Quantum bond vibrations in a C₃₀H₁₈ skeleton with seven six-membered rings

In a Su–Schrieffer–Heeger model without Coulomb terms, 30 π electrons in all, each of spin ½, move on 30 carbon atoms, bonded along 1–2–3–4–5–6–7–8–9–10–11–12–13–14–1, 4–13, 6–11, 8–18–19–20–21–22–23–24–25–26–21, 9–15–16–17–18, 17–22, 23–30–29–28–27–24. The one-electron matrix h has −t on each of the 36 bonds, and each t is the coordinate of its own untruncated oscillator, with the potential (t − 1)²/κ and the quantum ω. In units of an unstrained bond's hopping, κ = 1 and ω = 0.1. Enclose the ground energy E, counted from the free oscillators' zero-point energy.

Bounds are rounded outwards (lower ones down, upper ones up), and both terms of a bond's energy are rounded so as to lower it. The tables' gaps come from the printed numbers.

At t = 1, det(x + h) = (x − 1)(x + 1)(x²⁸ − 35x²⁶ + 541x²⁴ − 4882x²² + 28653x²⁰ − 115332x¹⁸ + 327053x¹⁶ − 660487x¹⁴ + 948327x¹² − 954854x¹⁰ + 655666x⁸ − 292736x⁶ + 78396x⁴ − 10833x² + 529). The occupied Hückel levels are −2.563, −2.417, −2.212, −1.946, −1.725, −1.522, −1.464, −1.365, −1.215, −1.178, −1.000, −0.918, −0.653, −0.616, −0.311, which before rounding give −42.211. A Lewis structure that doubles 1–14, 2–3, 4–13, 5–6, 7–8, 9–10, 11–12, 15–16, 17–22, 18–19, 20–21, 23–30, 24–27, 25–26, 28–29, at t = 2, gives E ≤ −15·3 = −45.

At any geometry the electrons' energy is at least −tr|X|, with X = h − μ, and tr|X| ≤ tr(A + XA⁻¹X)/2 for every matrix A > 0. That is quadratic in the t's, so H lies above a set of softened harmonic oscillators. For μ = 0 and a diagonal A, each atom adds −A/2. A bond gains −ct², with c the mean of 1/A on its two atoms, and its ground energy is −c/(1 − κc) + (ω/2)(√(1 − κc) − 1).
A = 2.6, as in McClelland's bound, gives E ≥ −30·1.3 − 36(0.625 + 0.0108) = −61.8888. Better, take A = 2.4 on the 18 atoms with two bonds and 2.8 on the twelve atoms with three bonds:
nine bonds of type 2–2: c = 5/12, 1 − κc = 7/12, energy −0.7143 − 0.0119
18 bonds of type 2–3: c = 65/168, 1 − κc = 103/168, energy −0.6311 − 0.0109
nine bonds of type 3–3: c = 5/14, 1 − κc = 9/14, energy −0.5556 − 0.01
So E ≥ −(18·2.4 + 12·2.8)/2 − 9·0.7262 − 18·0.642 − 9·0.5656 = −61.5822.

From above, relaxing the bonds to t = 1 + κp, with p the bond order, moves the levels to −3.98, −3.79, −3.48, −3.11, −2.75, −2.48, −2.32, −2.23, −1.94, −1.89, −1.52, −1.52, −1.15, −1.09, −0.65, at an elastic cost of 12.848. From the unrounded levels, that determinant gives E ≤ −54.958, and mixing in states with one phonon and one electron–hole pair gives E ≤ −55.099 (50 ms). The unrounded levels' HOMO–LUMO gap goes from 0.622 to 1.291. The tables give upper minus lower bound relative to the upper bound's gain over Hückel, here 12.888. The choice A = |X|, with μ at the Fermi level, makes the inequality exact at one geometry. At the relaxed one its diagonal is 2.19, 2.19, 2.14, 2.48, 2.01, 2.49, 2.03, 2.44, 2.47, 2.02, 2.49, 2.01, 2.48, 2.13, 2.14, 2.15, 2.42, 2.41, 2.17, 2.14, 2.46, 2.39, 2.45, 2.47, 2.15, 2.16, 2.15, 2.21, 2.20, 2.16. The first two rows are worked above, and each later bound is a separate certificate with a full matrix A.
A | E ≥ | gap
a number | −61.8888 | 53%
by number of bonds | −61.5822 | 50%
|X| with every t ≈ 1.58 | −56.342 | 9.6%
|X| at the relaxed geometry | −55.571 | 3.7%
optimized (10 ms) | −55.561 | 3.6%

At the relaxed geometry the comparison potential touches the true one and is convex, so for classical nuclei that geometry is the global minimum (to 10⁻⁶ in energy). The optimized A leaves frequencies of 0.49 to 0.80 times ω. Against the determinant it loses 0.603, 1.6% of that in the potential's minimum and 98.4% in zero-point energy, while the phonon admixture gains 0.141. Uncertified:
bonds | Hückel p | relaxed t | mean t in the lower bound
1–2 | 0.58 | 1.50 | 1.51
1–14, 2–3 | 0.74 | 1.80 | 1.78
3–4, 13–14 | 0.53 | 1.47 | 1.48
4–5, 12–13 | 0.61 | 1.65 | 1.63
4–13 | 0.48 | 1.49 | 1.48
5–6, 11–12 | 0.59 | 1.59 | 1.59
6–7 | 0.57 | 1.54 | 1.54
6–11 | 0.46 | 1.48 | 1.47
7–8 | 0.65 | 1.70 | 1.68
8–9 | 0.48 | 1.47 | 1.47
8–18 | 0.45 | 1.40 | 1.41
9–10 | 0.64 | 1.69 | 1.67
9–15 | 0.50 | 1.42 | 1.43
10–11 | 0.57 | 1.55 | 1.55
15–16 | 0.77 | 1.84 | 1.81
16–17 | 0.51 | 1.43 | 1.45
17–18 | 0.57 | 1.62 | 1.60
17–22 | 0.51 | 1.52 | 1.51
18–19 | 0.56 | 1.54 | 1.54
19–20 | 0.73 | 1.75 | 1.75
20–21 | 0.55 | 1.53 | 1.53
21–22 | 0.56 | 1.60 | 1.59
21–26 | 0.52 | 1.46 | 1.47
22–23 | 0.48 | 1.44 | 1.44
23–24 | 0.54 | 1.58 | 1.57
23–30 | 0.58 | 1.57 | 1.57
24–25 | 0.51 | 1.46 | 1.46
24–27 | 0.57 | 1.57 | 1.56
25–26 | 0.77 | 1.82 | 1.80
27–28, 29–30 | 0.71 | 1.73 | 1.72
28–29 | 0.62 | 1.59 | 1.59

one change | range of relaxed t | E ≥, relaxed A | E ≥, optimized A | E ≤ | gap
ω = 0.03 | as above | −55.142 | −55.142 | −55.002 | 1.1%
ω = 0.3 | as above | −56.795 | −56.712 | −55.338 | 10%
ω = 0.5 | as above | −58.018 | −57.811 | −55.537 | 17%
ω = 1 | as above | −61.078 | −60.390 | −55.933 | 32%
κ = 0.1 | 1.04 to 1.08 | −43.559 | −43.559 | −43.499 | 4.7%
κ = 0.2 | 1.09 to 1.16 | −44.903 | −44.902 | −44.786 | 4.5%
κ = 0.3 | 1.13 to 1.24 | −46.242 | −46.240 | −46.074 | 4.3%
κ = 1.2 | 1.46 to 2.02 | −58.231 | −58.219 | −57.689 | 3.4%
κ = 1.5 | 1.54 to 2.30 | −62.227 | −62.211 | −61.588 | 3.2%